Lower bounds from spin-reflection positivity for a ring of 15 sites in the attractive Hubbard model

The 15 sites have one orbital each, and the 15 bonds are 1–2–…–15 and 1–15. The Hamiltonian is H = −t Σ hᵢⱼ + U Σ nᵢ↑nᵢ↓, where hᵢⱼ = Σσ (c†ᵢσ cⱼσ + h.c.) hops along a bond. Here t = 1 and U = −3, so energies are in units of t.

E(N) is the lowest energy of this finite lattice model with N electrons. We certify E(4) and its even neighbours.

Bounds are rounded outwards (lower ones down, upper ones up), unless marked ≈. Differences and percentages come from the printed numbers.

Every multiplet of 4 electrons has a state with two of each spin. Its amplitudes form a 105×105 matrix W, indexed by the up and down occupations a and b. H acts as L(W) = TW + WT + D∘W, where T is the one-body operator for two spinless fermions, ∘ multiplies entries and D(a, b) = −3a·b. So D is minus a Gram matrix.

Replacing a Hermitian W by |W| can't raise that term and changes no other, so some lowest state has W₀ ⪰ 0 (Lieb). If W ≻ 0 and L(W) ⪰ eW, then E(4) tr(W₀W) = tr(W₀L(W)) ≥ e tr(W₀W). This matrix form of Barta's bound needs only 105×105 factorizations for 11,025 amplitudes. The one-electron levels are −2, −1.827 (twice), −1.338 (twice), −0.618 (twice), 0.209 (twice), 1 (twice), 1.618 (twice) and 1.956 (twice). W = 1 has L(W) = 2T − 6, so the lowest two give e ≈ 2×(−3.827) − 6 = −13.654. The best determinant found gives −8.87026 and a converged Lanczos vector −9.95483. Errors below are measured from the latter, as shares of the correlation energy between the two, 1.08457.

The matrix exp(−βT) is a number-projected BCS state, and multiplying its entries by exp(−gD), a Gutzwiller factor, keeps it positive. With tr W² = 1 and δ = 10⁻⁷ added to the diagonal, the largest e and the Rayleigh quotient bracket E(4) (a dash is below −100):

β | g = 0 | g = 0.05 | g = 0.1 | g = 0.2 | g = 0.3
0.3 | [−11.4, −9.05] | [−11.6, −8.8] | [−11.8, −8.5] | [−12.2, −8.0] | [−12.5, −7.5]
0.5 | [−12.4, −9.64] | [−10.80, −9.54] | [−11.1, −9.36] | [−11.5, −8.8] | [−11.9, −8.3]
0.7 | [−29, −9.71] | [−13.6, −9.77] | [−10.54, −9.72] | [−11.0, −9.36] | [−11.5, −8.8]
1.5 | [–, −9.35] | [−33, −9.63] | [−16.3, −9.82] | [−10.61, −9.875] | [−10.56, −9.55]
3 | [–, −9.04] | [−40, −9.33] | [−23, −9.56] | [−14.4, −9.78] | [−12.7, −9.65]
10 | [–, −8.7] | [−48, −8.97] | [−28, −9.19] | [−18.6, −9.48] | [−16.2, −9.49]

The best lower bound here, at β = 0.7 and g = 0.1, errs by 54%, and the best upper bound, at β = 1.5 and g = 0.2, by 7.4%. Lanczos vectors grown from W = 1 needn't be positive, so δ is tuned for their lower bounds.

steps | least eigenvalue of W | δ | E(4) ≥ | error | E(4) ≤ | error
4 | −0.01 | 0.03 | −10.61 | 60% | −9.753 | 19%
8 | 0.003 | 0.01 | −10.25 | 27% | −9.932 | 2.1%
12 | 0.001 | 0.01 | −10.22 | 24% | −9.9507 | 0.38%
16 | 0.002 | 0.001 | −10.10 | 13% | −9.95463 | 0.018%

After 40 Lanczos steps, W's eigenvalues begin 0.494, 0.494, 0.290, 0.223 and 0.223. With δ = 10⁻⁷ it proves −9.95484 ≤ E(4) ≤ −9.95483, in 0.03 s. Other sectors go the same way.

N | size of W | free electrons | E(N) ≥ | E(N) ≤ | E(N) − E(N − 2)
2 | 15 | −4.000 | −5.0002 | −5.0001 | –
4 | 105 | −7.654 | −9.9549 | −9.9548 | [−4.9548, −4.9546]
6 | 455 | −11.308 | −14.8072 | −14.8071 | [−4.8524, −4.8522]
8 | 1365 | −13.984 | −19.4472 | −19.4471 | [−4.6401, −4.6399]

So at N = 4 the next pair costs 0.1022 to 0.1026 more than the last, against 0.000 for free electrons.